Do the charges −1, −1 and 1.05 bind at masses 1, 0.8 and 1?

In the 3D continuum (ħ = 1), three particles with masses 1, 0.8 and 1 and charges −1, −1 and 1.05 have
H = p₁²/2 + 5p₂²/8 + p₃²/2 + 1/r₁₂ − 1.05/r₁₃ − 1.05/r₂₃.
E is the bottom of the spectrum at zero total momentum, with no exchange symmetry imposed.

Final and intermediate bounds are rounded outwards (lower ones down, upper ones up), with their coefficients rounded in the safe direction. Percentages come from the printed numbers.

1. The threshold. The atom 13 has reduced mass 1/2 and energy −0.275625 and the atom 23 has reduced mass 4/9 and energy −0.245, so binding means E < −0.275625. Far away, particle 2 feels −1/(20r), which guarantees some binding but not how much.

2. One exponential. Any state's mean energy bounds E from above. Put r₁₂ = x + y, r₁₃ = x + z, r₂₃ = y + z, with volume r₁₂r₁₃r₂₃ dx dy dz. For the weight exp(−αx − βy − γz), let Π = αβγ. In units of 1/Π³, the overlap (the integral of 1) is 2(α + β + γ)(αβ + αγ + βγ) − 4Π, and the integral of 1/r₁₂ is 2α²β² + (α + β + γ)Π. By parts, ψ = e^(−F) has ⟨p²⟩ = ⟨∇²F⟩/2. Between two exponentials with exponents a, b and a′, b′ at a particle, its p² gives (a + b)(a′ + b′) − (ab′ + a′b)(1 − cos θ), with θ the angle there, and the integral of 1 − cos θ₁ is 4α²(β + γ). Take ψ = exp(−11r₁₃/2 − r₂₃/2).
ψ² has (α, β, γ) = (11, 1, 12), Π = 132 and overlap 2·24·155 − 4·132 = 6912. 1/r₁₂ gives 2·11² + 3168 = 3410, 1/r₁₃ gives 2·132² + 3168 = 38016 and 1/r₂₃ gives 2·12² + 3168 = 3456.
Then p₁² gives (11/2)·38016 = 209088, p₂² gives (1/2)·3456 = 1728 and p₃² gives (11/2)·38016 + (1/2)·3456 = 210816. The kinetic energy is (1/2)·209088 + (5/8)·1728 + (1/2)·210816 = 211032 and the net attraction is −3410 + 1.05·38016 + 1.05·3456 = 40135.6.
Multiplying the exponents by λ gives ⟨H⟩ ≤ 30.5313λ² − 5.80665λ. At λ ≈ 0.09509, E ≤ −5.80665²/(4·30.5313) ≤ −0.27608. That is 0.17% below −0.275625.

3. Two exponentials. Take ψ = φ + 0.9χ, with φ = exp(r₁₂ − 5r₁₃ − 10r₂₃) and χ = exp(−10r₁₃ − 2r₂₃).
φ² has (α, β, γ) = (8, 18, 30), Π = 4320 and overlap 2·56·924 − 4·4320 = 86208. 1/r₁₂ gives 2·144² + 241920 = 283392, 1/r₁₃ gives 2·240² + 241920 = 357120 and 1/r₂₃ gives 2·540² + 241920 = 825120.
Then p₁² gives −283392 + 5·357120 = 1502208, p₂² gives −283392 + 10·825120 = 7967808 and p₃² gives 5·357120 + 10·825120 = 10036800. The kinetic energy is (1/2)·1502208 + (5/8)·7967808 + (1/2)·10036800 = 10749384 and the net attraction is −283392 + 1.05·357120 + 1.05·825120 = 957960.
φχ has (α, β, γ) = (14, 11, 27), Π = 4158 and overlap 2·52·829 − 4·4158 = 69584. 1/r₁₂ gives 2·154² + 216216 = 263648, 1/r₁₃ gives 2·378² + 216216 = 501984 and 1/r₂₃ gives 2·297² + 216216 = 392634. The three 1 − cos θ give 29792, 19844 and 72900.
Then p₁² gives 40·69584 + 10·29792 = 3081280, p₂² gives 18·69584 + 2·19844 = 1292200 and p₃² gives 180·69584 − 110·72900 = 4506120. The kinetic energy is (1/2)·3081280 + (5/8)·1292200 + (1/2)·4506120 = 4601325 and the net attraction is −263648 + 1.05·501984 + 1.05·392634 = 675700.9.
χ² has (α, β, γ) = (20, 4, 24), Π = 1920 and overlap 2·48·656 − 4·1920 = 55296. 1/r₁₂ gives 2·80² + 92160 = 104960, 1/r₁₃ gives 2·480² + 92160 = 552960 and 1/r₂₃ gives 2·96² + 92160 = 110592.
Then p₁² gives 10·552960 = 5529600, p₂² gives 2·110592 = 221184 and p₃² gives 10·552960 + 2·110592 = 5750784. The kinetic energy is (1/2)·5529600 + (5/8)·221184 + (1/2)·5750784 = 5778432 and the net attraction is −104960 + 1.05·552960 + 1.05·110592 = 591769.6.
Relative to φ², the other two have the weights 1.8·(80/77)³ ≈ 2.018693 and 0.81·(9/4)³ ≈ 9.226406. The sums are about 736860 for the norm, 73352200 for the kinetic energy and 7781900 for the attraction.
Multiplying the exponents by λ gives ⟨H⟩ ≤ 99.5470λ² − 10.5608λ. At λ ≈ 0.05304, E ≤ −10.5608²/(4·99.5470) ≤ −0.28009.

Result: E ≤ −0.28009. The system is bound by at least 0.28009 − 0.275625 ≥ 0.00446, or about 1.6% of the atom's binding energy. A large basis gives −0.28418 (uncertified), so the proof finds about 52% of the binding.
Step 3's state has ⟨1/r₁₂⟩ ≤ 0.129, ⟨1/r₁₃⟩ ≈ 0.466 and ⟨1/r₂₃⟩ ≈ 0.190. So it stays below −0.275625 while the coefficient of 1/r₁₂ is under 1 + 0.00446/0.129 ≥ 1.034.

Second case. Three particles with masses 1, 0.8 and 1 and charges −1, −1 and 1.1 have
H = p₁²/2 + 5p₂²/8 + p₃²/2 + 1/r₁₂ − 1.1/r₁₃ − 1.1/r₂₃.

1. The threshold. The atom 13 has reduced mass 1/2 and energy −0.3025 and the atom 23 has reduced mass 4/9 and energy −121/450, so binding means E < −0.3025. Far away, particle 2 feels −1/(10r), which guarantees some binding but not how much.

2. One exponential. Take ψ = exp(−5r₁₃/2 − r₂₃/2).
ψ² has (α, β, γ) = (5, 1, 6), Π = 30 and overlap 2·12·41 − 4·30 = 864. 1/r₁₂ gives 2·5² + 360 = 410, 1/r₁₃ gives 2·30² + 360 = 2160 and 1/r₂₃ gives 2·6² + 360 = 432.
Then p₁² gives (5/2)·2160 = 5400, p₂² gives (1/2)·432 = 216 and p₃² gives (5/2)·2160 + (1/2)·432 = 5616. The kinetic energy is (1/2)·5400 + (5/8)·216 + (1/2)·5616 = 5643 and the net attraction is −410 + 1.1·2160 + 1.1·432 = 2441.2.
Multiplying the exponents by λ gives ⟨H⟩ ≤ 6.53125λ² − 2.82546λ. At λ ≈ 0.2163, E ≤ −2.82546²/(4·6.53125) ≤ −0.30557. That is 1.0% below −0.3025.

3. Two exponentials. Take ψ = φ + 0.8χ, with φ = exp(r₁₂ − 5r₁₃ − 9r₂₃) and χ = exp(−9r₁₃ − 2r₂₃).
φ² has (α, β, γ) = (8, 16, 28), Π = 3584 and overlap 2·52·800 − 4·3584 = 68864. 1/r₁₂ gives 2·128² + 186368 = 219136, 1/r₁₃ gives 2·224² + 186368 = 286720 and 1/r₂₃ gives 2·448² + 186368 = 587776.
Then p₁² gives −219136 + 5·286720 = 1214464, p₂² gives −219136 + 9·587776 = 5070848 and p₃² gives 5·286720 + 9·587776 = 6723584. The kinetic energy is (1/2)·1214464 + (5/8)·5070848 + (1/2)·6723584 = 7138304 and the net attraction is −219136 + 1.1·286720 + 1.1·587776 = 742809.6.
φχ has (α, β, γ) = (13, 10, 25), Π = 3250 and overlap 2·48·705 − 4·3250 = 54680. 1/r₁₂ gives 2·130² + 156000 = 189800, 1/r₁₃ gives 2·325² + 156000 = 367250 and 1/r₂₃ gives 2·250² + 156000 = 281000. The three 1 − cos θ give 23660, 15200 and 57500.
Then p₁² gives 36·54680 + 9·23660 = 2181420, p₂² gives 16·54680 + 2·15200 = 905280 and p₃² gives 154·54680 − 91·57500 = 3188220. The kinetic energy is (1/2)·2181420 + (5/8)·905280 + (1/2)·3188220 = 3250620 and the net attraction is −189800 + 1.1·367250 + 1.1·281000 = 523275.
χ² has (α, β, γ) = (18, 4, 22), Π = 1584 and overlap 2·44·556 − 4·1584 = 42592. 1/r₁₂ gives 2·72² + 69696 = 80064, 1/r₁₃ gives 2·396² + 69696 = 383328 and 1/r₂₃ gives 2·88² + 69696 = 85184.
Then p₁² gives 9·383328 = 3449952, p₂² gives 2·85184 = 170368 and p₃² gives 9·383328 + 2·85184 = 3620320. The kinetic energy is (1/2)·3449952 + (5/8)·170368 + (1/2)·3620320 = 3641616 and the net attraction is −80064 + 1.1·383328 + 1.1·85184 = 435299.2.
Relative to φ², the other two have the weights 1.6·(1792/1625)³ ≈ 2.1457242 and 0.64·(224/99)³ ≈ 7.4134173. The sums are about 501944.5 for the norm, 41110060 for the kinetic energy and 5092668 for the attraction.
Multiplying the exponents by λ gives ⟨H⟩ ≤ 81.9017λ² − 10.1458λ. At λ ≈ 0.06194, E ≤ −10.1458²/(4·81.9017) ≤ −0.31420.

Result: E ≤ −0.31420. The system is bound by at least 0.31420 − 0.3025 = 0.0117, or about 3.9% of the atom's binding energy. A large basis gives −0.31965 (uncertified), so the proof finds about 68% of the binding.
Step 3's state has ⟨1/r₁₂⟩ ≤ 0.151, ⟨1/r₁₃⟩ ≈ 0.483 and ⟨1/r₂₃⟩ ≈ 0.225. So it stays below −0.3025 while the coefficient of 1/r₁₂ is under 1 + 0.0117/0.151 ≥ 1.077.